One qubit and two modes with longitudinal and rotating-wave coupling

With Pauli matrices X, Y, Z and untruncated oscillators a and b, in units of a's quantum,
H = 0.5Z + a†a + 0.5b†b + Z(a + a†) + [(0.6X − 0.6iY)b† + h.c.].
Bound the ground energy E from below, by sums of squares and by constraints on the ground state's moments.

Bounds are rounded outwards (lower ones down, upper ones up). Gaps and percentages come from the printed numbers.

H is real and commutes with Z(−1)^(b†b). A Ritz state with up to 12 quanta gives E ≤ −1.49999999, which is S ≈ 1.00 below the uncoupled level at −0.500. Dropping the squares A†A with A = Z + a and 0.5A†A with A = 1.2X − 1.2iY + b leaves −2.44 − 0.94Z, so E ≥ −3.3800, a gap of 1.9 S.

Any other squares A†A may be dropped too, if what remains acts on the qubit alone. Letting A combine a, a†, b, b† and qubit operators of the same symmetry gives −2.5718, closing 43% of that gap. Further terms in A, the best pair first, with the runners-up in brackets:
Xb and Xb†: −1.9664, 75% closed (in their place, the pair with iYb would reach about −1.9664 and that with Xa −1.9664).
iYb and iYb†: −1.5741, 96% closed (in their place, the pair with Za would reach about −1.7792 and that with iYa −1.7916).
Za and Za†: −1.50000001, 99.999999% closed (in their place, the pair with Xa would reach about −1.57406624 and that with iYa −1.57406624).

Pruned and rounded, such a certificate is H = R + Σ Qᵢⱼvᵢ†vⱼ, with Q positive semidefinite and given by its lower triangle:
v = (1, Z, a, Za, Za†, Xb, Xb†, iYb, iYb†),
Q = [0.85; 0.14, 0.49; −0.05, 0.41, 0.46; 0.41, −0.04, 0, 0.46; 0.18, 0.09, 0, 0, 0.08; 0.26, 0.14, 0.04, 0.04, 0.09, 0.13; 0.26, 0.06, −0.05, 0.05, 0.08, 0.1, 0.12; 0.26, 0.14, 0.04, 0.04, 0.09, 0.11, 0.1, 0.13; −0.26, −0.06, 0.04, −0.04, −0.08, −0.1, −0.11, −0.1, 0.12].
Expanding reproduces H's terms with oscillators, for example:
Za: 0.41 + 0.18 + 0.41 = 1
Xb: 0.26 + 0.26 + 0.14 − 0.06 = 0.6
iYb: 0.26 + 0.26 + 0.14 − 0.06 = 0.6
a†a: 0.46 + 0.46 + 0.08 = 1
b†b: 0.13 + 0.12 + 0.13 + 0.12 = 0.5
a: −0.05 − 0.04 + 0.09 = 0
b²: 0.1 − 0.1 = 0
Xab: −0.05 − 0.04 + 0.09 = 0
Xb†a: 0.04 + 0.04 − 0.08 = 0
iYab: −0.04 − 0.05 + 0.09 = 0
What remains is R = −1.66, so E ≥ −1.66. This short version closes 91% of the first gap.

Allowing every A that is linear in the oscillators is the same as minimizing ⟨H⟩ over moments of degree 2 with all ⟨A†A⟩ ≥ 0, and gives −1.50000001. An eigenstate also has ⟨[H, O]⟩ = 0.
A ground state has ⟨O†[H, O]⟩ ≥ 0 as well, since O cannot lower its energy. The cases that limit the fourth moments are
O = a²: ⟨2Za†²a + 2a†²a²⟩ ≤ 0.
O = ab: ⟨0.6Xa†b†a − 0.6iYa†b†a + Za†b†b + 1.5a†b†ab⟩ ≤ 0.
O = b²: ⟨1.2Xb†²b − 1.2iYb†²b + b†²b²⟩ ≤ 0.

With O running over the products whose commutator fits the degree, and ⟨Oᵢ†[H, Oⱼ]⟩ a positive matrix, these constraints leave the bound at −1.50000001, a gap of 2.0e-8 S, both at degree 2 (17 moments, 10 ms) and at degree 4 (75 moments, 30 ms). The solver's residuals are bounded with the ground state's ‖aᵏψ‖ ≤ 1 and ‖bᵏψ‖ ≤ 2.4ᵏ, which follow from taking those powers for O. Maximizing ⟨H⟩ under all the constraints gives E ≤ −1.4999999 with no trial state.

With ⟨H⟩ held below the Ritz bound, the squares and commutators of degree 4, with the limits on fourth moments, enclose these moments of the equal mixture of ground states:
moment | optimum with squares of degree 2 (uncertified) | proved
⟨Z⟩ | −1.000 | [−1.0000, −0.9999]
⟨Za⟩ | −1.000 | [−1.0001, −0.9999]
⟨Xb⟩ | within 1e-4 of 0 | [−0.0002, 0.0002]
⟨iYb⟩ | within 1e-4 of 0 | [−0.0002, 0.0002]
⟨a²⟩ | 1.000 | [0.9999, 1.0001]
⟨a†a⟩ | 1.000 | [0.9999, 1.0001]
⟨b†b⟩ | within 1e-4 of 0 | [−0.0001, 0.0001]